Onsager's bound for Tl¹⁶⁺

In atomic units and in the continuum, 65 electrons around a fixed charge 81 have H = Σ (pᵢ²/2 − 81/rᵢ) + Σ 1/rᵢⱼ, with 2080 pairs. Bound the lowest energy E.

Final and intermediate bounds are rounded outwards (lower ones down, upper ones up), with their coefficients rounded in the safe direction. Gaps and percentages come from the printed numbers.

1. Bare shells. The repulsion is positive and can be dropped. The levels −6561/(2n²), with 2n² places each, fill as 2, 8, 18, 32, 5, so E ≥ −(6561/2)·(2 + 8/4 + 18/9 + 32/16 + 5/25) ≥ −26910.

2. Screened shells. Let v = δ/(e^(δr) − 1). Lowering the centrifugal 1/r² to v² + δv makes −81v solvable (Eckart), with levels −(81/n − nδ/2)²/2 for all ℓ < n. Once n²δ ≥ 162 a level counts as 0, which is higher. Their filled sum is at least
S = −(81 − δ/2)² − 4(81/2 − δ)² − 9(27 − 3δ/2)² − 16(81/4 − 2δ)² = −26244 + 2430δ − 177δ²/2, if δ ≥ 6.48, which unbinds n = 5 and leaves 5 of the 65 at zero energy.
A cloud with potential Q(1/r − v) turns p²/2 − 81/r into Q/81 of the screened operator plus 1 − Q/81 of the bare one, and each is filled separately.

3. Onsager's inequality. The kernel (1 − e^(−μr))/r < 1/r is positive definite, and completing its square about a potential u(r)/r with u(0) = 0 gives Σ 1/rᵢⱼ ≥ Σ u(rᵢ)/rᵢ − ½∫(u′² + u″²/μ²)dr − 65μ/2. For u = Q(1 − rv) the integral term is Q²(δ + δ³/(5μ²))(15 − π²)/36, and (15 − π²)/36 < 1/7. The best μ/δ is near (4Q²/2275)^(1/3). Here and below, the rows show the best Q from a scan of integers, and a few others.
Q = 32, μ = 1.2δ: E ≥ (32/81)S − (49/81)·26910 − (1024/7 + 1024/(35·1.2²) + 65·1.2/2)δ ≥ −26650 + 754.3δ − 34.97δ², at least −22590 for δ = 11.
Q = 48, μ = 1.6δ: E ≥ (16/27)S − (11/27)·26910 − (2304/7 + 2304/(35·1.6²) + 65·1.6/2)δ ≥ −26520 + 1033δ − 52.45δ², at least −21440 for δ = 9.8.
Q = 65, μ = 2δ: E ≥ (65/81)S − (16/81)·26910 − (4225/7 + 4225/(35·2²) + 65·2/2)δ ≥ −26380 + 1251δ − 71.02δ², at least −20880 for δ = 8.8.
Q = 73, μ = 2.1δ: E ≥ (73/81)S − (8/81)·26910 − (5329/7 + 5329/(35·2.1²) + 65·2.1/2)δ ≥ −26310 + 1325δ − 79.76δ², at least −20810 for δ = 8.3.

4. A trial state. For this bound, take the filling 1s² 2p⁶ 2s² 3d¹⁰ 3s² 3p⁶ 4f¹⁴ 4s² 4p⁶ 4d¹⁰ 5g⁵, which needn't be the atom's own. Average over determinants and drop exchange. By Newton's theorem each pair repels by at most ⟨1/r⟩ of its later member, so each subshell sees a point charge Z* and can be hydrogenic. Within a nodeless one there is a further factor 1 − C(4n, 2n)/16ⁿ, at most 5/8 for 1s, 0.73 for 2p, 0.78 for 3d, 0.81 for 4f and 0.83 for 5g. Some combination of hydrogenic 3d and 4d is orthogonal to the 3d already chosen, and serves as 4d with energy at most −Z*²/32; likewise for 2s, 3s, 3p, 4s and 4p.
1s²: Z* = 81 − 5/16 = 80.6875, energy −2·80.6875²/2 ≤ −6510
2p⁶: Z* = 81 − 2 − 2.5·0.73 = 77.175, energy −6·77.175²/8 ≤ −4466
2s²: Z* = 81 − 8 − 0.5 = 72.5, energy −2·72.5²/8 ≤ −1314
3d¹⁰: Z* = 81 − 10 − 4.5·0.78 = 67.49, energy −10·67.49²/18 ≤ −2530
3s²: Z* = 81 − 20 − 0.5 = 60.5, energy −2·60.5²/18 ≤ −406
3p⁶: Z* = 81 − 22 − 2.5 = 56.5, energy −6·56.5²/18 ≤ −1064
4f¹⁴: Z* = 81 − 28 − 6.5·0.81 = 47.735, energy −14·47.735²/32 ≤ −996
4s²: Z* = 81 − 42 − 0.5 = 38.5, energy −2·38.5²/32 ≤ −92
4p⁶: Z* = 81 − 44 − 2.5 = 34.5, energy −6·34.5²/32 ≤ −223
4d¹⁰: Z* = 81 − 50 − 4.5 = 26.5, energy −10·26.5²/32 ≤ −219
5g⁵: Z* = 81 − 60 − 2·0.83 = 19.34, energy −5·19.34²/50 ≤ −37
The sum is −17857, and rounding up, E ≤ −17850.

Result: −20810 ≤ E ≤ −17850. Relative to the trial state's total binding, 17850, the gaps are 50.8% (no repulsion) and 16.6% (Onsager). Screening with Q = 73 closes 67.3% of the first gap.

Uncertified slack: at Q = 73 and δ = 8.3 the true one-particle levels are 1s² −2985, 2s² −548, 2p⁶ −543, 3s² −131, 3p⁶ −126, 3d¹⁰ −117, 4s² −24, 4p⁶ −21, 4d¹⁰ −14, 5s² −5.6, 5p⁶ −4.7, 5d¹⁰ −3.2, 4f¹ −3.1. They sum to about −12900, against (73/81)S − (8/81)·26910 ≈ −13627, so step 2 loses 727. A numerical mean field with exchange gives −18876, which is 1026 below the trial bound. That leaves 1207 of the gap 2960 to Onsager's step and that estimate's own error.

Second case. Onsager's bound for Ra²³⁺. 65 electrons around a fixed charge 88 have H = Σ (pᵢ²/2 − 88/rᵢ) + Σ 1/rᵢⱼ, with 2080 pairs.

1. Bare shells. The levels −3872/n², with 2n² places each, fill as 2, 8, 18, 32, 5, so E ≥ −3872·(2 + 8/4 + 18/9 + 32/16 + 5/25) ≥ −31760.

2. Screened shells. Their filled sum is at least
S = −(88 − δ/2)² − 4(44 − δ)² − 9(88/3 − 3δ/2)² − 16(22 − 2δ)² = −30976 + 2640δ − 177δ²/2, if δ ≥ 7.04, which unbinds n = 5 and leaves 5 of the 65 at zero energy.

3. Onsager's inequality. The kernel (1 − e^(−μr))/r < 1/r is positive definite, and completing its square about a potential u(r)/r with u(0) = 0 gives Σ 1/rᵢⱼ ≥ Σ u(rᵢ)/rᵢ − ½∫(u′² + u″²/μ²)dr − 65μ/2. The best μ/δ is near (4Q²/2275)^(1/3).
Q = 32, μ = 1.2δ: E ≥ (4/11)S − (7/11)·31760 − (1024/7 + 1024/(35·1.2²) + 65·1.2/2)δ ≥ −31480 + 754.3δ − 32.19δ², at least −27070 for δ = 12.
Q = 48, μ = 1.6δ: E ≥ (6/11)S − (5/11)·31760 − (2304/7 + 2304/(35·1.6²) + 65·1.6/2)δ ≥ −31340 + 1033δ − 48.28δ², at least −25820 for δ = 11.
Q = 65, μ = 2δ: E ≥ (65/88)S − (23/88)·31760 − (4225/7 + 4225/(35·2²) + 65·2/2)δ ≥ −31190 + 1251δ − 65.37δ², at least −25210 for δ = 9.6.
Q = 72, μ = 2.1δ: E ≥ (9/11)S − (2/11)·31760 − (5184/7 + 5184/(35·2.1²) + 65·2.1/2)δ ≥ −31120 + 1317δ − 72.41δ², at least −25140 for δ = 9.1.

4. A trial state.
1s²: Z* = 88 − 5/16 = 87.6875, energy −2·87.6875²/2 ≤ −7689
2p⁶: Z* = 88 − 2 − 2.5·0.73 = 84.175, energy −6·84.175²/8 ≤ −5314
2s²: Z* = 88 − 8 − 0.5 = 79.5, energy −2·79.5²/8 ≤ −1580
3d¹⁰: Z* = 88 − 10 − 4.5·0.78 = 74.49, energy −10·74.49²/18 ≤ −3082
3s²: Z* = 88 − 20 − 0.5 = 67.5, energy −2·67.5²/18 ≤ −506
3p⁶: Z* = 88 − 22 − 2.5 = 63.5, energy −6·63.5²/18 ≤ −1344
4f¹⁴: Z* = 88 − 28 − 6.5·0.81 = 54.735, energy −14·54.735²/32 ≤ −1310
4s²: Z* = 88 − 42 − 0.5 = 45.5, energy −2·45.5²/32 ≤ −129
4p⁶: Z* = 88 − 44 − 2.5 = 41.5, energy −6·41.5²/32 ≤ −322
4d¹⁰: Z* = 88 − 50 − 4.5 = 33.5, energy −10·33.5²/32 ≤ −350
5g⁵: Z* = 88 − 60 − 2·0.83 = 26.34, energy −5·26.34²/50 ≤ −69
The sum is −21695, and rounding up, E ≤ −21690.

Result: −25140 ≤ E ≤ −21690. Relative to the trial state's total binding, 21690, the gaps are 46.4% (no repulsion) and 15.9% (Onsager). Screening with Q = 72 closes 65.7% of the first gap.

Uncertified slack: at Q = 72 and δ = 9.1 the true one-particle levels are 1s² −3553, 2s² −674, 2p⁶ −669, 3s² −178, 3p⁶ −173, 3d¹⁰ −163, 4s² −45, 4p⁶ −42, 4d¹⁰ −34, 4f¹⁴ −21, 5s² −16, 5p³ −14. They sum to about −16542, against (9/11)S − (2/11)·31760 ≈ −17459, so step 2 loses 917. A numerical mean field with exchange gives −22892, which is 1202 below the trial bound. That leaves 1331 of the gap 3450 to Onsager's step and that estimate's own error.